Proving Temple's hypothesis for ¹A′, ³A′ and ³A″ in Li₂H⁵⁺ (isosceles triangle with apex angle 90°, R = 2 bohr)

Two electrons move in the continuum around fixed nuclei: Li(1) and H are each a distance R from Li(2), at an angle of 90°, where R = 2. In atomic units Ĥ = h₁ + h₂ + 1/r₁₂, with h = −∇²/2 − 3/r_Li(1) − 3/r_Li(2) − 1/r_H. Energies omit the nuclear repulsion, 3/2 + 9/2 + 3/2.828 ≈ 7.061. The point group is Cs, with Li(1) at (1.18, 0, 0), Li(2) at (−0.76, −0.49, 0) and H at (−1.25, 1.46, 0). In each of the sectors ¹A′ (totally symmetric), ³A′ and ³A″ (transforming like z), the levels are E₀ ≤ E₁ ≤ …, with each multiplet counted once. How much repulsion must a bound on E₁ keep for Temple's inequality to bound E₀?

Bounds are rounded outwards (lower ones and ρ down, upper ones up). Gaps and widths come from the printed numbers, and the gaps are rounded up.

For a normalized ψ of K symmetrized correlated Gaussians, λ = ⟨Ĥ⟩ is an upper bound and r = (Ĥ − λ)ψ is the residual. If λ < ρ ≤ E₁, then (Ĥ − E₀)(Ĥ − ρ) ≥ 0, which gives Temple's E₀ ≥ λ − ‖r‖²/(ρ − λ). Even with half its kinetic energy, h is certified to stay above −12.9. So with T the electrons' kinetic energy and any s > 0, Ĥ + c ≥ (T + s)/2 for c = 25.8 + s/2. Dividing the product by Ĥ + c discounts the residual's short wavelengths, and gives the weighted bound E₀ ≥ λ − μ(ρ + c)/(ρ − λ) for a certified μ ≥ 2⟨r|(T + s)⁻¹|r⟩. Both norms are rounded up far enough to cover the rounding of λ.

The states of h below −1.67 are counted by the eigenvalues above 1 of its Birman–Schwinger kernel. Expanding that in 1518 Sturmians, with a bound on the rest, shows that eigenvalue number 16 is at most 0.978, so there are only 15: 11×a′ + 4×a″. Gaussian orbitals |i⟩ approximate those, and 7×a′ + 2×a″ more, marked °, allow for correlation. Bounds on their residuals prove h ≥ Σ eᵢ|i⟩⟨i| − 1.67(1 − P), where P projects on all 24. These are the main ones used below, with their radius about the centre of charge, their mean inverse distance from each kind of centre (which shows where they sit) and their e:

orbital | √⟨r²⟩ | ⟨1/r_Li(1)⟩ | ⟨1/r_Li(2)⟩ | ⟨1/r_H⟩ | e
1a′ | 1.07 | 1.00 | 2.43 | 0.47 | −6.567
2a′ | 1.24 | 2.50 | 1.08 | 0.39 | −6.329
3a′ | 1.43 | 0.69 | 0.84 | 0.79 | −3.380
4a′ | 1.50 | 0.79 | 0.85 | 0.50 | −3.168
1a″ | 1.6 | 0.66 | 0.73 | 0.43 | −3.090
2a″ | 1.9 | 0.69 | 0.64 | 0.40 | −2.437
7a′ | 2.4 | 0.69 | 0.57 | 0.32 | −2.362
9a′ | 2.6 | 0.44 | 0.49 | 0.43 | −1.852
4a″ | 3.0 | 0.39 | 0.43 | 0.32 | −1.716
16a′° | 2.2 | 0.95 | 1.18 | 0.56 | −0.968

Without repulsion a configuration has its bare energy, the sum of its e. A state with an electron outside P is only known to lie above −6.567 − 1.67 = −8.237, a ceiling on every bound from these orbitals. Bazley's projection restores part of the repulsion: by Cauchy–Schwarz, 1/r₁₂ is at least the operator that is (Q r₁₂ Q)⁻¹ on a set Q of configurations and 0 elsewhere, so that replacement lowers every level. A bound is set either by an eigenvalue of the matrix inside Q or by something left outside. Q starts from the lowest two configurations. Each later step adds the lowest one outside if that holds the bound down, and otherwise the one that gains most at that step. The first few give a certificate: with their bare energies D on a diagonal and a rounded matrix M ≥ Q r₁₂ Q, completing squares in D + M⁻¹ − x leaves as many negative ones as there are eigenvalues below x. That is done with the exact M⁻¹ and shown rounded, without terms under 0.0005, and rounding M and x can leave it a little below the table's row for the same configurations. The conclusions use each table's last row, and not these short certificates. Each table also shows how far below λ the two bounds on E₀ fall with that ρ, rounded up.

¹A′ has 18·19/2 (a′⊗a′) + 6·7/2 (a″⊗a″) = 192 configurations. With K = 256 (37 s), λ = −12.3977863, ‖r‖² = 0.431, s = 5, c = 28.3 and μ = 5.28×10⁻⁶.

added to Q | its bare energy | ρ set by | ρ | ρ − λ | Temple gap | weighted gap
nothing |  | 1a′ 2a′ | −12.896 | −0.4982137 | no bound | no bound
(1a′)² | −6.567 − 6.567 = −13.134 | (2a′)² | −12.658 | −0.2602137 | no bound | no bound
1a′ 2a′ | −6.567 − 6.329 = −12.896 | Q's matrix | −12.400 | −0.0022137 | no bound | no bound
(2a′)² | −6.329 − 6.329 = −12.658 | Q's matrix | −11.646 | 0.7517863 | 0.574 | 0.0001170
1a′ 3a′ | −6.567 − 3.380 = −9.947 | Q's matrix | −11.631 | 0.7667863 | 0.563 | 0.0001148
1a′ 7a′ | −6.567 − 2.362 = −8.929 | Q's matrix | −11.623 | 0.7747863 | 0.557 | 0.0001137
1a′ 16a′° | −6.567 − 0.968 = −7.535 | Q's matrix | −11.612 | 0.7857863 | 0.549 | 0.0001122
all 192 |  | Q's matrix | −11.448 | 0.9497863 | 0.454 | 0.0000937

In this order it takes three configurations to lift ρ above λ. For the first three, with x = −11.648:

rows of M | rows of M⁻¹, to four decimals | diagonal of D + M⁻¹ − x
1.151  −0.425  0.435 | 1.0849  0.2854  −0.2931 | −0.4011
−0.425  1.164  −0.440 | 0.2854  1.0748  0.2951 | −0.1732
0.435  −0.440  1.182 | −0.2931  0.2951  1.0637 | 0.0537

The quadratic form is about −0.401(v₁ − 0.711v₂ + 0.731v₃)² + 0.268(v₃ + 0.323v₂)² + 0.0019v₂². Outside Q nothing is below 1a′ 3a′ at −9.947, so E₁ ≥ −11.648, against the table's −11.646.

³A′ has 18·17/2 (a′⊗a′) + 6·5/2 (a″⊗a″) = 168 configurations. With K = 256 (37 s), λ = −12.3651167, ‖r‖² = 0.427, s = 5, c = 28.3 and μ = 2.92×10⁻⁶.

added to Q | its bare energy | ρ set by | ρ | ρ − λ | Temple gap | weighted gap
nothing |  | 1a′ 3a′ | −9.947 | 2.4181167 | 0.177 | 0.0000222
1a′ 2a′ | −6.567 − 6.329 = −12.896 | 1a′ 3a′ | −9.947 | 2.4181167 | 0.177 | 0.0000222
1a′ 3a′ | −6.567 − 3.380 = −9.947 | 1a′ 4a′ | −9.735 | 2.6301167 | 0.163 | 0.0000207
1a′ 4a′ | −6.567 − 3.168 = −9.735 | 2a′ 3a′ | −9.709 | 2.6561167 | 0.161 | 0.0000205
2a′ 3a′ | −6.329 − 3.380 = −9.709 | 2a′ 4a′ | −9.497 | 2.8681167 | 0.149 | 0.0000192
2a′ 4a′ | −6.329 − 3.168 = −9.497 | Q's matrix | −9.385 | 2.9801167 | 0.144 | 0.0000186
1a′ 9a′ | −6.567 − 1.852 = −8.419 | Q's matrix | −9.380 | 2.9851167 | 0.144 | 0.0000186
all 168 |  | Q's matrix | −9.344 | 3.0211167 | 0.142 | 0.0000184

Dropping the repulsion already gives ρ > λ. For the first three, with x = −9.381:

rows of M | rows of M⁻¹, to four decimals | diagonal of D + M⁻¹ − x
2.034  −0.054  −0.056 | 0.4926  0.0166  0.0180 | −3.0224
−0.054  1.751  −0.134 | 0.0166  0.5752  0.0471 | 0.0092
−0.056  −0.134  1.656 | 0.0180  0.0471  0.6083 | 0.2543

The quadratic form is about −3.022(v₁ − 0.005v₂ − 0.006v₃)² + 0.254(v₃ + 0.186v₂)² + 0.0005v₂². Outside Q nothing is below 2a′ 3a′ at −9.709, so E₁ ≥ −9.709.

³A″ has 18·6 (a′⊗a″) = 108 configurations. With K = 256 (58 s), λ = −9.04062, ‖r‖² = 0.431, s = 5, c = 28.3 and μ = 7.54×10⁻⁵.

added to Q | its bare energy | ρ set by | ρ | ρ − λ | Temple gap | weighted gap
nothing |  | 2a′ 1a″ | −9.419 | −0.37838 | no bound | no bound
1a′ 1a″ | −6.567 − 3.090 = −9.657 | Q's matrix | −9.098 | −0.05738 | no bound | no bound
2a′ 1a″ | −6.329 − 3.090 = −9.419 | 1a′ 2a″ | −9.004 | 0.03662 | 11.8 | 0.03974
1a′ 2a″ | −6.567 − 2.437 = −9.004 | Q's matrix | −8.882 | 0.15862 | 2.72 | 0.00924
2a′ 4a″ | −6.329 − 1.716 = −8.045 | Q's matrix | −8.873 | 0.16762 | 2.58 | 0.00874
4a′ 2a″ | −3.168 − 2.437 = −5.605 | Q's matrix | −8.871 | 0.16962 | 2.55 | 0.00864
3a′ 2a″ | −3.380 − 2.437 = −5.817 | Q's matrix | −8.868 | 0.17262 | 2.50 | 0.00849
all 108 |  | Q's matrix | −8.853 | 0.18762 | 2.30 | 0.00782

In this order it takes two configurations to lift ρ above λ. For the first three, with x = −8.883:

rows of M | rows of M⁻¹, to four decimals | diagonal of D + M⁻¹ − x
1.787  −0.061  −0.202 | 0.5674  0.0286  0.0602 | −0.2066
−0.061  1.852  −0.305 | 0.0286  0.5550  0.0854 | 0.0190
−0.202  −0.305  2.050 | 0.0602  0.0854  0.5064 | 0.3854

The quadratic form is about 0.385(v₃ + 0.156v₁ + 0.222v₂)² − 0.216(v₁ − 0.071v₂)² + 0.0011v₂². Outside Q nothing is below 2a′ 2a″ at −8.766, so E₁ ≥ −8.883, against the table's −8.882.

Below, E₀ is enclosed by λ and the smallest gap. Separate Ritz calculations bound E₁ from above. The width of E₀'s enclosure is given relative to the ionization energy (the ion's ground energy, from a separate trial function, less this level's upper bound: −6.562 + 12.397 = 5.835 for ¹A′, −6.562 + 12.365 = 5.803 for ³A′, −6.562 + 9.040 = 2.478 for ³A″).

sector | leading configurations of E₀ → E₁ (uncertified) | E₀ | width | E₁ | E₁ − E₀
¹A′ | (1a′)² (48%) → (1a′)² (46%) | [−12.3978800, −12.3977863] | 0.0016% | [−11.448, −11.293] | [0.949, 1.105]
³A′ | 1a′ 2a′ (over 99%) → 1a′ 3a′ (87%) | [−12.3651351, −12.3651167] | 0.00032% | [−9.344, −9.324] | [3.021, 3.042]
³A″ | 1a′ 1a″ (95%) → 2a′ 1a″ (90%) | [−9.04844, −9.04062] | 0.32% | [−8.853, −8.830] | [0.187, 0.219]

The second Ritz value of ψ's Gaussians, −9.226 in ³A′ and −8.827 in ³A″, is above E₁ and would be a false ρ. The lowest triplet is ³A′, as the same methods give ³A″ ≥ −9.04844.